The form factor and mean inverse radius of a valence electron in Hellmann's pseudopotential, for l = 3

One particle moves in the 3D continuum with H = −½∇² + V, where V = −1/r + 2 exp(−r/2)/r. Its lowest state with angular momentum l = 3 is ψ, with energy E₀. Enclose the form factor F = ⟨sin(qr)/(qr)⟩ at q = 1/10 and the mean inverse radius ⟨1/r⟩, using trial functions that are r³ exp(−κr) times a polynomial of n terms. Bounds are rounded outwards. Widths are taken from the printed bounds; other table entries, intermediate steps and diagnostics use unrounded values.

The bound τ is rounded up, except where it multiplies another number. The table's energies E are rounded up too.

The core term is positive, so V ≥ −1/r, and the second l = 3 level is at least that Coulomb problem's, β = −1/50.

Take the radial trial function φ = (1 + r/4)g, with g = r³ exp(−3r/10). Averages over the density g²r² are [rᵏ exp(−μr)] = (2187/8750000000)(k + 8)!/(3/5 + μ)^(k + 9). Hφ = hg, with h = −4/(5r) + 2/25 − 9r/800 + (2/r + 1/2) exp(−r/2). The squared norm is 1 + 15/2 + 125/8 = 193/8, while [(1 + r/4)h] ≈ −3/50 − 3/25 + 21/160 − 45/64 + 0.001175330 + 0.004273927 + 0.004371062 ≈ −0.742055 and [h²] ≈ 0.0228557. So E ≈ −0.030759, which before rounding leaves the variance σ² ≈ 1.2842×10⁻⁶. By Temple and Eckart, φ's angle to ψ has tan θ ≤ τ = σ/(β − E) = 0.0011332/0.010759 ≈ 0.10533.

Expanding ⟨ψ|A|φ⟩ about either state shows that their means differ by at most τ(Δ + Δ_ψ), where Δ and Δ_ψ are the standard deviations of A in φ and ψ. For A = sin(r/10)/(r/10), φ has ⟨A⟩ ≈ 0.5473 and ⟨A²⟩ ≈ 0.34758, so Δ = 0.2192. The gap limits ψ's spread: Aψ's excited part has the energy ½⟨A′²⟩, so Δ_ψ² ≤ ⟨A′²⟩/(2(β − E)) ≤ 0.3409², as |A′| ≤ 1/20. So ⟨A⟩ ≤ 0.5473 + 0.1053×(0.2192 + 0.3409) ≈ 0.6063, and likewise ⟨A⟩ ≥ 0.488.

For A = 1/r, φ has ⟨A⟩ = 121/1930 ≈ 0.06269 and ⟨A²⟩ = 149/33775, so Δ = 0.02193. For l = 3, the kinetic energy T obeys T/2 − 1/r ≥ −1/16, so T ≤ 2(H + 1/16), and Hardy's 1/r² ≤ 8T/49 gives Δ_ψ² ≤ 0.01036 − ⟨A⟩² ≤ 0.08400², with the lower bound found next. So ⟨A⟩ ≤ 0.06269 + 0.1053×(0.02193 + 0.08400) < 0.07386. From below, A ≥ 0 is enough (Weinhold): ⟨A⟩ ≥ ⟨ψ|A|φ⟩²/0.06269 ≥ (0.06269 − 0.1053×0.02193)²/(0.06269(1 + τ²)) ≈ 0.05752.

Each row takes the round κ with the least τ, in a range set by a numerical estimate of ⟨r⟩, with round coefficients up to n = 2 and Ritz vectors beyond, all evaluated in exact rationals. The times leave out the search:
n | κ | ms | E | σ | τ | F in φ | in ψ | ⟨1/r⟩ in φ | in ψ
1 | 1/4 | 0.3 | −0.0307617 | 0.00282 | 0.262 | 0.5342 | [0.383, 0.686] | 0.06250 | [0.0474, 0.0923]
2 | 3/10 | 0.8 | −0.0307587 | 0.00113 | 0.106 | 0.5473 | [0.488, 0.607] | 0.06269 | [0.0575, 0.0739]
3 | no smaller τ found | – | – | – | – | – | – | – | –
4 | 3/10 | 4 | −0.0308291 | 0.000410 | 0.0379 | 0.5152 | [0.493, 0.538] | 0.06046 | [0.0587, 0.0645]
6 | 1/3 | 5 | −0.0308296 | 6.44×10⁻⁵ | 0.00595 | 0.5154 | [0.5119, 0.5189] | 0.06047 | [0.06020, 0.06110]
8 | 3/10 | 8 | −0.0308296 | 4.43×10⁻⁵ | 0.00410 | 0.5154 | [0.5130, 0.5178] | 0.06047 | [0.06029, 0.06090]
12 | 2/5 | 17 | −0.0308296 | 2.10×10⁻⁶ | 0.000194 | 0.51538 | [0.51526, 0.51549] | 0.060473 | [0.060464, 0.060493]

The last intervals are 0.045% and 0.048% of their middles wide. Finite differences (uncertified) give F = 0.5154 and ⟨1/r⟩ = 0.06047, and the rest of the spectrum from −0.0197, so β keeps 97% of the gap. The worked φ's true tan θ is 0.077, against 0.11. For F, the true Δ_ψ is 0.238, against the last row's bound of 0.340.